Bounding an observable with 2-RDM conditions: two C–H σ bonds of morpholine with its C4–H12 bond stretched to 1.45 Å

Morpholine (C₄H₉NO, SMILES C1COCCN1, with its heavy atoms numbered from the left), with its C4–H12 bond stretched from 1.10 to 1.45 Å. Bond lengths in Å: C4–H11 1.09. We keep 4 electrons in 4 localized RHF/6-31G orbitals, and freeze the other 44. Filled in the mean field: 1 = σ(C4–H11), 2 = σ(C4–H12). Empty: 3 = σ*(C4–H12), 4 = σ*(C4–H11).

H = Σ h_pq E_pq + ½ Σ (pq|rs)(E_pq E_rs − δ_qr E_ps), where E_pq = a_p†a_q + b_p†b_q, and a and b annihilate up and down electrons. Our bounds are for this finite model, defined by these rounded integrals, with h_pq = h_qp, (pq|rs) = (qp|rs) = (rs|pq) and all others zero. All energies are in millihartree.
h11 = −2127, h22 = −1835, h33 = −1377, h44 = −1227, h12 = −113, h13 = −48, h14 = −152, h23 = −195, h24 = −44, h34 = −42
(11|11) = 698, (11|22) = 371, (11|33) = 402, (11|44) = 642, (22|22) = 572, (22|33) = 550, (22|44) = 369, (33|33) = 571, (33|44) = 402, (44|44) = 641
(12|12) = 16, (13|13) = 22, (14|14) = 160, (23|23) = 159, (24|24) = 16, (34|34) = 21
(11|12) = 9, (11|13) = 2, (11|14) = 6, (11|23) = 109, (11|24) = 27, (11|34) = 8, (22|12) = 23, (22|13) = 27, (22|14) = 79, (22|23) = −6, (22|24) = 2, (22|34) = 7, (33|12) = 18, (33|13) = 21, (33|14) = 96, (33|23) = 10, (33|24) = 1, (33|34) = 1, (44|12) = 4, (44|13) = −1, (44|14) = −10, (44|23) = 112, (44|24) = 21, (44|34) = 3
(12|13) = 18, (12|14) = 12, (12|23) = 7, (12|24) = 12, (12|34) = 14, (13|14) = 7, (13|24) = 13, (13|34) = 18, (14|23) = 45, (14|24) = −8, (14|34) = −7, (23|24) = 3, (23|34) = −5, (24|34) = 17

We want two-sided bounds on A = E32, the one-electron density matrix element between σ(C4–H12) and σ*(C4–H12), in the lowest singlet. Which conditions matter for it? The variational 2-RDM (two-electron reduced density matrix) lower bound, or bootstrap, is a semidefinite program. Its unknowns are the one- and two-body moments (expectation values), and it minimizes ⟨H⟩ under conditions that the true state meets. The moments that it finds, the minimizer, need not be those of any state. They can be taken real, and averaged over spin rotations. We start with the sum rules ⟨N⟩ = 4, ⟨E_pq N⟩ = 4⟨E_pq⟩ and ⟨S²⟩ = 0, and with ⟨O†O⟩ ≥ 0 for every O that removes two electrons (the P condition), adds two (Q) or moves one (G). To bound A, we minimize ⟨A⟩ or ⟨−A⟩ instead, with the ceiling ⟨H⟩ ≤ −5243.96, which is just above the energy of CI in the configurations 2200, 2020, 0202, 1111, 0022, 1102, 1120 and 0220. We build several such CI states with the help of the exact eigenvector, and pick one with a small error. At each step we try further conditions, going on to larger ones, up to a limit, if none gains much. We shortlist them by their results, and from that list keep the cheapest that narrows the range at least half as much as the best. Tables also give the gain in the energy bound.

For orbital 1, say, α1 = a1†a1, β1 = b1†b1, α1′ = 1 − α1, n1 = E11, m1 = 2 − n1, S1 is its spin, and z1, s1 and d1 project on zero, single and double occupation. A configuration lists the number of electrons in each orbital. We compare with a trial state, here the lowest singlet eigenvector, at −5244.263. Its main configurations, with their weights rounded down, are 2200 96.7%, 2020 2.1%, 0202 0.79%, 1111 0.17%, 0022 0.02%. Numbers are computed in floating point unless they are called proved. Proved bounds are rounded outwards. Unproved energies and gains can be off by 1 in their last digit, as we round them so that they add up. Working uses the printed numbers, an expectation value given without working uses the unrounded moments, and a 0 may be a small number rounded.

The trial state has ⟨A⟩ = 0.0097. Adding λA to H, made Hermitian, would change its energy by λ⟨A⟩ − ½χλ² to second order, with χ = 1.07 per hartree. So actual states with a small extra energy g can shift ⟨A⟩ by about √(2χg). P, Q and G bound the energy by −5245.414, which is g = 1.454 below the ceiling, and that suggests a range of ±0.0558. Diagonalizing H + λA for all λ shows that actual singlet states within that g shift it by −0.0558 and +0.0556 at most.

Step 1. The range is −0.0462 to 0.0653, a width of 0.1115. We always look at the end that is further from the trial state's value. Here that is the lower end, the minimizer of ⟨A⟩. We show a few of the moments, rounded, in units of 10⁻⁴. We mostly pick ones that differ a lot from the trial state's, or that A or a test below depends on.
moment | meaning | trial state | minimizer
z1 | σ(C4–H11) empty | 84 | 92
m1m2 | holes in σ(C4–H11) times holes in σ(C4–H12) | 29 | 68
n3n4 | electrons in σ*(C4–H12) times electrons in σ*(C4–H11) | 27 | 66
S2·S3 | spin correlation of σ(C4–H12) and σ*(C4–H12) | −8 | −18
E32 | an electron from σ(C4–H12) to σ*(C4–H12) | 97 | −462
E41² | a pair from σ(C4–H11) to σ*(C4–H11) | −1803 | −1862
E32n3 | an electron from σ(C4–H12) to σ*(C4–H12), times electrons in σ*(C4–H12) | −19 | 80
Against the trial state, the minimizer changes the terms of H that move no electrons by +1.34. Among the others, it saves most on moving a pair from σ(C4–H11) to σ*(C4–H11) (−0.95), then two electrons from σ(C4–H11) and σ(C4–H12) to σ*(C4–H12) and σ*(C4–H11) (−0.66), then a pair from σ(C4–H11) to σ*(C4–H12) (−0.44).

In the first two steps we search separately for broken equations ⟨[H, E_pq]⟩ = 0, and may reserve a numbered test for one of them, even if other kinds of test promise more. To find the other numbered tests, we scan thousands of simple inequalities at the minimizer, and pick a few that it breaks, favouring short ones with a large estimated gain.

(1) An eigenstate's energy doesn't change to first order when σ(C4–H12) is rotated into σ*(C4–H12), so ⟨[H, E32]⟩ = 0. We write out the commutator's largest terms, with the moments as plain numbers, and add the others last.
⟨[H, E32]⟩ = ⟨810 E32 + 16 E32² + 207 n4 − 200 m1 − 297 E32n3 − 296 E32m2 − 2 + …⟩ = 810(−0.0462) + 16(−0.2933) + 207(0.0194) − 200(0.0195) − 297(0.008) − 296(0.008) − 2 + (−0.78) ≈ −49.52, which is impossible.

(2) The spin of σ(C4–H11) can't pair fully with σ(C4–H12) and σ*(C4–H11) at once. They have spin j ≤ 1, and its product with a spin ½ is at least −(j + 1)/2. So S1·(S2 + S4) ≥ −s1.
⟨s1 + S1·S2 + S1·S4⟩ = 11 + (−8) + (−7) = −4, which is impossible. The trial state gives 1.

Erdahl's T2 condition is ⟨O†O + OO†⟩ ≥ 0 for any sum O of products of a creator followed by two annihilators. The three-body terms cancel.
(3) This tests the amplitude for moving two electrons from σ(C4–H11) and σ*(C4–H12) to σ(C4–H12) and σ*(C4–H11) with the T2 operators u = b2†a2a3, v = b2†a1a4 and w = b1†a2a4, writing (u,v) for ⟨u†v + vu†⟩.
(u,u) = ⟨α2β2′α3 + α2′β2α3′⟩ = ⟨α2′ − α2′β2′ − α2′α3 + β2′α3⟩ = 237 − 224 − 236 + 224 = 1
(v,v) = ⟨α1β2′α4 + α1′β2α4′⟩ = ⟨α1′ − α1′β2′ − α1′α4 + β2′α4⟩ = 98 − 20 − 96 + 19 = 1
(w,w) = ⟨β1′α2α4 + β1α2′α4′⟩ = ⟨α2′ − β1′α2′ + β1′α4 − α2′α4⟩ = 237 − 20 + 92 − 15 = 294
(u,v) = ⟨a1†a4†a3a2⟩ = 0
(u,w) = ⟨−a4†b2†b1a3⟩ = 45
(v,w) = ⟨−a2†b2†b1a1⟩ = −33
For O = 5u − 3v − w, (O,O) = 25(1) + 9(1) + 294 − 30(0) − 10(45) + 6(−33) = −320, which is impossible. The trial state gives 48.

T1 is like T2, but for products of three annihilators. Three sets in braces give the orbitals for each of O's three factors. Doublet or quartet limits O to that spin. A triangle inequality says that the probabilities of an occupation pattern on three spin orbitals and of its opposite have a nonnegative sum. The Brillouin conditions are ⟨[H, E_pq]⟩ = 0, which holds in any eigenstate.
A condition's cost is its number of Lagrange multipliers: one for an equation or inequality, and r(r + 1)/2 for each spin block with r rows, which makes 424 for P, Q and G.
To search for good orbitals for a type of condition, we estimate the gains of many choices for the end that we look at, solve with up to three of the most promising, and list the best for that end. Other candidates may just take the orbitals of a numbered test. In all we solve with 15 conditions, and list 10.
condition | cost | energy gain | least ⟨A⟩ | greatest ⟨A⟩ | width
(2) alone | 1 | 0.049 | −0.0447 | 0.0648 | 0.1095
(1) alone | 1 | 0.000 | −0.0009 | 0.0200 | 0.0209
Brillouin conditions | 6 | 0.000 | 0.0051 | 0.0149 | 0.0098
(3) with any coefficients | 6 | 0.645 | −0.0317 | 0.0523 | 0.0840
quartet T2 on {1,2,3,4}†{1}{4} | 10 | 0.018 | −0.0459 | 0.0649 | 0.1108
(2) for every choice of orbitals | 12 | 0.070 | −0.0445 | 0.0644 | 0.1089
doublet T1 on {1}{4}{1,2,3} | 15 | 0.091 | −0.0439 | 0.0639 | 0.1078
(3) for every choice of orbitals | 24 | 0.625 | −0.0322 | 0.0520 | 0.0842
T1 on {1,2}{1,2}{3,4} | 39 | 0.697 | −0.0301 | 0.0495 | 0.0796
all triangle inequalities | 112 | 0.000 | −0.0462 | 0.0653 | 0.1115
The Brillouin conditions close 0% of the energy gap, but 91% of the range. We keep (1) alone.

Step 2. We look at the lower end, the minimizer of ⟨A⟩.
moment | meaning | trial state | minimizer
n3 | electrons in σ*(C4–H12) | 465 | 447
n3n4 | electrons in σ*(C4–H12) times electrons in σ*(C4–H11) | 27 | 81
E32 | an electron from σ(C4–H12) to σ*(C4–H12) | 97 | −9
E41 | an electron from σ(C4–H11) to σ*(C4–H11) | −42 | 353
E31E42 | electrons from σ(C4–H11) to σ*(C4–H12) and from σ(C4–H12) to σ*(C4–H11) | −65 | −264
With K = n3 + n4 electrons excited, ⟨K(K − 1)⟩/⟨K⟩ would be 1 for double excitations alone. It is 1.03 in the trial state and 1.20 in the minimizer, whose excitations come in larger bunches.

(4) An eigenstate's energy doesn't change to first order when σ*(C4–H11) is rotated into σ(C4–H11), so ⟨[H, E14]⟩ = 0.
⟨[H, E14]⟩ = ⟨−1160 E41 − 174 n3 + 146 m2 + 16 E41² + 321 E41n4 + 264 E41m1 − 18 E31² + …⟩ = −1160(0.0353) − 174(0.0447) + 146(0.0443) + 16(−0.1837) + 321(−0.0035) + 264(−0.0036) − 18(−0.0514) + 1.59 ≈ −44.76, which is impossible.

(5) The spin of σ(C4–H11) can couple to σ*(C4–H12) only while that holds one electron, and S1·S3 is −¾ in a singlet and ¼ in a triplet. So S1·S3 ≤ ¼ s3.
⟨¼ s3 − S1·S3⟩ = ¼(10) − 6 = −3.5, which is impossible. The trial state gives 0.7.

We can ask that a few orbitals have a positive reduced density matrix, with only the electron numbers and spins that the other orbitals can complete. Its higher moments are new unknowns, shared with any other condition on those orbitals. The stability condition is ⟨[O†, [H, O]]⟩ ≥ 0 for every combination O of the E_pq, which keeps N and S and so can't lower the energy.
We solve with 10 conditions, and list 8.
condition | cost | energy gain | least ⟨A⟩ | greatest ⟨A⟩ | width
(4) alone | 1 | 0.000 | 0.0029 | 0.0166 | 0.0137
Brillouin conditions | 6 | 0.000 | 0.0051 | 0.0149 | 0.0098
quartet T1 | 10 | 0.000 | −0.0009 | 0.0200 | 0.0209
(5) for every choice of orbitals | 12 | 0.070 | −0.0007 | 0.0196 | 0.0203
density matrix of {1,3} | 15 | 0.067 | −0.0004 | 0.0199 | 0.0203
T2 on {2,3}†{3}{1,4} | 46 | 0.314 | 0.0007 | 0.0193 | 0.0186
all triangle inequalities | 112 | 0.000 | −0.0009 | 0.0200 | 0.0209
stability condition | 136 | 0.000 | −0.0009 | 0.0200 | 0.0209
We keep (4) alone.

Step 3. We look at the upper end, the minimizer of ⟨−A⟩.
moment | meaning | trial state | minimizer
d4 | σ*(C4–H11) doubly occupied | 84 | 93
m1n3 | holes in σ(C4–H11) times electrons in σ*(C4–H12) | 34 | 103
m2n3 | holes in σ(C4–H12) times electrons in σ*(C4–H12) | 904 | 1009
E32 | an electron from σ(C4–H12) to σ*(C4–H12) | 97 | 166
E32² | a pair from σ(C4–H12) to σ*(C4–H12) | −2935 | −3073
⟨K(K − 1)⟩/⟨K⟩ is 1.19, against 1.03 in the trial state.

(6) This tests the amplitude for moving two electrons from σ(C4–H11) and σ*(C4–H12) to σ(C4–H12) and σ*(C4–H11) with the T1 operators u = a2a3b4, v = a1a4b4 and w = a1a3b3.
(u,u) = ⟨α2α3β4 + α2′α3′β4′⟩ = ⟨α2′ − α2′α3 − α2′β4 + α3β4⟩ = 256 − 255 − 26 + 26 = 1
(v,v) = ⟨α1α4β4 + α1′α4′β4′⟩ = ⟨α1′ − α1′α4 − α1′β4 + α4β4⟩ = 107 − 100 − 93 + 93 = 7
(w,w) = ⟨α1α3β3 + α1′α3′β3′⟩ = ⟨α1′ − α1′α3 − α1′β3 + α3β3⟩ = 107 − 26 − 26 + 249 = 304
(u,v) = ⟨a1†a4†a3a2⟩ = 1
(u,w) = ⟨a2†b4†b3a1⟩ = −55
(v,w) = ⟨a4†b4†b3a3⟩ = 26
For O = 6u − 2v + w, (O,O) = 36(1) + 4(7) + 304 − 24(1) + 12(−55) − 4(26) = −420, which is impossible. The trial state gives 38.

(7) W = S1·S4 − 3 S2·S4 vanishes unless σ*(C4–H11) has an unpaired electron. If only orbital 1 has one too, W ≥ −¾, and if only 2 has, W ≥ −¾. If both have, W is −½ in the quartet and ½ ± ½√13 in the doublets. So, rounding down, W ≥ −(11/8) s4.
⟨(11/8) s4 + S1·S4 − 3 S2·S4⟩ = (11/8)(15) + (−11) − 3(9) ≈ −17.4, which is impossible. The trial state gives 5.

T2′ extends T2 by letting each of its two squares add its own single annihilators, on any of the same orbitals, to O.
We solve with 15 conditions, and list 9.
condition | cost | energy gain | least ⟨A⟩ | greatest ⟨A⟩ | width
(6) with any coefficients | 6 | 0.464 | 0.0035 | 0.0144 | 0.0109
Brillouin conditions | 6 | 0.000 | 0.0051 | 0.0149 | 0.0098
density matrix of {2,4} | 15 | 0.023 | 0.0030 | 0.0162 | 0.0132
quartet T2 on {3,4}†{1,4}{2,4} | 21 | 0.232 | 0.0034 | 0.0151 | 0.0117
(7) for every choice of orbitals | 24 | 0.073 | 0.0029 | 0.0163 | 0.0134
(6) for every choice of orbitals | 24 | 0.593 | 0.0043 | 0.0144 | 0.0101
density matrix of {1,2,4} | 78 | 0.597 | 0.0050 | 0.0147 | 0.0097
T2′ on {2,4}†{1}{2,4} | 115 | 0.039 | 0.0031 | 0.0160 | 0.0129
stability condition | 136 | 0.000 | 0.0029 | 0.0166 | 0.0137
We keep the Brillouin conditions.

Step 4. We look at the upper end, the minimizer of ⟨−A⟩.
moment | meaning | trial state | minimizer
m2 | holes in σ(C4–H12) | 464 | 543
z2 | σ(C4–H12) empty | 221 | 264
m2n3 | holes in σ(C4–H12) times electrons in σ*(C4–H12) | 904 | 1067
E32 | an electron from σ(C4–H12) to σ*(C4–H12) | 97 | 149
E32² | a pair from σ(C4–H12) to σ*(C4–H12) | −2935 | −3153
⟨K(K − 1)⟩/⟨K⟩ is 1.23, against 1.03 in the trial state.

(8) The spin of σ*(C4–H11) can couple to σ(C4–H12) only while that holds one electron. So S2·S4 ≤ ¼ s2.
⟨¼ s2 − S2·S4⟩ = ¼(15) − 10 = −6.25, which is impossible. The trial state gives 1.

(9) This tests the amplitude for moving two electrons from σ(C4–H11) and σ*(C4–H12) to σ(C4–H12) and σ*(C4–H11) with the T1 operators u = a2a3b4 and v = a1a3b3.
(u,u) = ⟨α2α3β4 + α2′α3′β4′⟩ = ⟨α2′ − α2′α3 − α2′β4 + α3β4⟩ = 271 − 270 − 30 + 29 = 0
(v,v) = ⟨α1α3β3 + α1′α3′β3′⟩ = ⟨α1′ − α1′α3 − α1′β3 + α3β3⟩ = 104 − 23 − 29 + 263 = 315
(u,v) = ⟨a2†b4†b3a1⟩ = −59
For O = 7u + v, (O,O) = 49(0) + 315 + 14(−59) = −511, which is impossible. The trial state gives 54.

We solve with 12 conditions, and list 6.
condition | cost | energy gain | least ⟨A⟩ | greatest ⟨A⟩ | width
(9) alone | 1 | 0.204 | 0.0053 | 0.0135 | 0.0082
(8) for every choice of orbitals | 12 | 0.075 | 0.0053 | 0.0146 | 0.0093
density matrix of {2,4} | 15 | 0.023 | 0.0052 | 0.0146 | 0.0094
T1 on {3}{1,2}{3,4} | 24 | 0.525 | 0.0060 | 0.0130 | 0.0070
T2′ on {1,4}†{4}{2,3} | 146 | 0.357 | 0.0056 | 0.0130 | 0.0074
T2 on {2,3}†{1,4}{2,3} | 172 | 0.627 | 0.0064 | 0.0126 | 0.0062
We keep T1 on {3}{1,2}{3,4}.

Step 5. We look at the lower end, the minimizer of ⟨A⟩.
moment | meaning | trial state | minimizer
z1 | σ(C4–H11) empty | 84 | 92
m1n3 | holes in σ(C4–H11) times electrons in σ*(C4–H12) | 34 | 81
n3n4 | electrons in σ*(C4–H12) times electrons in σ*(C4–H11) | 27 | 70
E32 | an electron from σ(C4–H12) to σ*(C4–H12) | 97 | 60
E31² | a pair from σ(C4–H11) to σ*(C4–H12) | −207 | −567

(10) This tests the amplitude for moving two electrons from σ(C4–H11) and σ*(C4–H12) to σ(C4–H12) and σ*(C4–H11) with the T2 operators u = b1†a1a4, v = b1†a2a3 and w = b2†a1a3.
(u,u) = ⟨α1β1′α4 + α1′β1α4′⟩ = ⟨α1′ − α1′β1′ − α1′α4 + β1′α4⟩ = 100 − 92 − 95 + 88 = 1
(v,v) = ⟨β1′α2α3 + β1α2′α3′⟩ = ⟨α2′ − β1′α2′ + β1′α3 − α2′α3⟩ = 219 − 18 + 22 − 218 = 5
(w,w) = ⟨α1β2′α3 + α1′β2α3′⟩ = ⟨α1′ − α1′β2′ − α1′α3 + β2′α3⟩ = 100 − 18 − 19 + 214 = 277
(u,v) = ⟨a1†a4†a3a2⟩ = 0
(u,w) = ⟨−a4†b2†b1a3⟩ = 34
(v,w) = ⟨−a2†b2†b1a1⟩ = −35
For O = 6u − 3v − w, (O,O) = 36(1) + 9(5) + 277 − 36(0) − 12(34) + 6(−35) = −260, which is impossible. The trial state gives 52.

We solve with 7 conditions, and list 5.
condition | cost | energy gain | least ⟨A⟩ | greatest ⟨A⟩ | width
(10) with any coefficients | 6 | 0.230 | 0.0067 | 0.0130 | 0.0063
stability condition | 136 | 0.000 | 0.0060 | 0.0130 | 0.0070
quartet T2 | 300 | 0.577 | 0.0078 | 0.0115 | 0.0037
doublet T2 on {1,3,4}†{2,3}{1,2,3} | 300 | 0.254 | 0.0072 | 0.0125 | 0.0053
T2 on {1,3}†{1,3}{2,3,4} | 308 | 0.102 | 0.0070 | 0.0129 | 0.0059
We keep quartet T2.

For comparison, we add whole conditions to P, Q and G in place of ours.
condition | cost | energy gap | width | width with the Brillouin conditions too
all of T1 | 220 | 0.049 | 0.0549 | 0.0037
all of T2′ | 2928 | 0.000 | 0.0509 | 0.0033

For the conditions that we kept, the Lagrange multipliers write A and −A as constants plus terms with nonnegative expectation values (sum-of-squares certificates, too long to print). Rounding them and the trial state, checking in exact arithmetic and rounding the result outwards proves 0.0078 ≤ ⟨A⟩ ≤ 0.0115.